Closed-form bounds for a C₂₂H₁₆ hydrocarbon with four hexagons in the Hubbard model

The molecule is C₂₂H₁₆, with the SMILES C=CC=Cc1cc2cc3ccccc3cc2c2ccccc12. Its 22 carbons, numbered in that order, have one π orbital each, and the 25 bonds are 1–2–…–22, 5–22, 7–16, 9–14 and 17–22. The Hamiltonian is H = −t Σ hᵢⱼ + U Σ nᵢ↑nᵢ↓, where hᵢⱼ = Σσ (c†ᵢσ cⱼσ + h.c.) hops along a bond. Here t = 1 and U = 3, so energies are in units of t.

We bracket E₀, the lowest energy of this finite lattice model with 22 π electrons, from the bond graph and its spectrum. Working figures are rounded, while bounds come from interval arithmetic.

Bounds are rounded outwards (lower ones down, upper ones up), and working figures to the nearest. Gaps and percentages come from the printed bounds, and a percentage after “at least” is rounded down.

The graph is bipartite, with the 11 atoms 1, 3, 5, 7, 9, 11, 13, 15, 17, 19 and 21 on one sublattice and 11 on the other, so by Lieb's theorem the ground state has spin 0. Its adjacency matrix A has no zero eigenvalues, and the eigenvalues are ±x, where y = x² solves y¹¹ − 25y¹⁰ + 265y⁹ − … − 49 = 0. So x = 2.5131, 2.2077, 1.8228, 1.7368, 1.4537, 1.3354, 1.1753, 1, 0.8549, 0.5829 and 0.3505. Dropping the repulsion gives E₀ ≥ −2Σx ≥ −30.067.

At half filling the repulsion equals 1.5Σ(nᵢ − 1)². Give each atom all of its repulsion and half of each hop. Its d neighbours act as one orbital with hopping √d/2, so that star's lowest energy is 0.75 − √(0.5625 + d). With one of degree 1, 14 of degree 2 and seven of degree 3, E₀ ≥ −0.5000 − 14×0.8508 − 7×1.1375 = −20.3737.

Langer and Mattis's bound splits H − 16.5 by spin, into two copies of Tσ + 0.75Σsᵢ(nᵢσ − ½), where Tσ is one spin's hopping and sᵢ = 2nᵢ,−σ − 1 = ±1 is conserved. With s the diagonal matrix of those signs, each is at least −½tr√(A² + 0.5625 − 0.75(As + sA)). Changing sign on one sublattice reverses only the last term, so by concavity it can be dropped:
E₀ ≥ 16.5 − tr√(A² + 0.5625) ≈ 16.5 − 2(2.6226 + 2.3316 + 1.9711 + 1.8918 + 1.6358 + 1.5316 + 1.3942 + 1.2500 + 1.1373 + 0.9499 + 0.8279) = −18.5876, and the certified bound is E₀ ≥ −18.588.

For upper bounds, let the two spins fill the negative levels of −A with opposite staggered potentials ±Δ. At Δ = 0.9, with ω = √(x² + Δ²), each eigenvalue ±x contributes −x²/ω to the hopping energy and Δ/ω to the total staggered moment.

x | eigenvalues | ω | x²/ω | Δ/ω
2.5131 | 2 | 2.669 | 2.366 | 0.337
2.2077 | 2 | 2.384 | 2.044 | 0.378
1.8228 | 2 | 2.033 | 1.634 | 0.443
1.7368 | 2 | 1.956 | 1.542 | 0.460
1.4537 | 2 | 1.710 | 1.236 | 0.526
1.3354 | 2 | 1.610 | 1.108 | 0.559
1.1753 | 2 | 1.480 | 0.933 | 0.608
1.0000 | 2 | 1.345 | 0.743 | 0.669
0.8549 | 2 | 1.241 | 0.589 | 0.725
0.5829 | 2 | 1.072 | 0.317 | 0.840
0.3505 | 2 | 0.966 | 0.127 | 0.932

The hopping energy is −25.278, and the moment per atom is m = 0.5888. Each atom's double occupancy is (1 − mᵢ²)/4, and uneven moments only lower the total, so this spin-density wave's repulsion is at most 16.5(1 − m²) ≈ 10.780, and E₀ ≤ −14.497. A self-consistent unrestricted determinant reaches −14.567, with |n↑ − n↓| = 0.78 (1), 0.64 (4), 0.63 (6, 8), 0.62 (3, 15), 0.61 (2), 0.60 (10), 0.59 (13), 0.58 (18, 21), 0.57 (11, 12), 0.56 (19, 20), 0.50 (5), 0.48 (16), 0.47 (7, 17, 22) and 0.46 (9, 14) on the atoms in brackets.

The free determinant Φ can also be mixed with Σ(nᵢ↑ − ½)(nᵢ↓ − ½)Φ. Φ's bond orders pᵢⱼ = (sign A)ᵢⱼ run from 0.440 on 16–17 to 0.870 on 1–2. Before rounding, they have Σp⁴ = 4.066 over all pairs and Σp³ = 5.980 over bonds. By Wick's theorem the new state has norm² v = (22 + 2×4.066)/16 = 1.883, and lies (30.066 + 2×5.980)/(4v) = 5.580 above Φ. This two-state mixture has about −13.566 + 2.790 − √(2.790² + 9v), and gives E₀ ≤ −15.749.

A product of singlets puts the six-electron ground state on the hexagons {7, 8, 9, 14, 15, 16} and {17, 18, 19, 20, 21, 22} (at most −4.4333 each) and the two-electron one on 1–2, 3–4, 5–6, 10–11 and 12–13 (1.5 − √6.25 = −1.0000 each). The other eight bonds average to zero, so E₀ ≤ −13.866.

With the two-state mixture, −18.588 ≤ E₀ ≤ −15.749, a gap of 18% of that state's binding energy from separate atoms. A matrix-product state of bond dimension 200 reaches −16.952, so at least 42% of that gap is on the upper side. The ground state is also a trial state at any other U′, with energy E₀ + (U′ − 3)D, where D = Σ⟨nᵢ↑nᵢ↓⟩. Langer and Mattis's bound is −25.227 at U′ = 1 and −12.867 at U′ = 6, so (−12.867 + 16.952)/3 ≤ D ≤ (−16.952 + 25.227)/2. The mean double occupancy D/22 therefore lies between 0.061 and 0.189.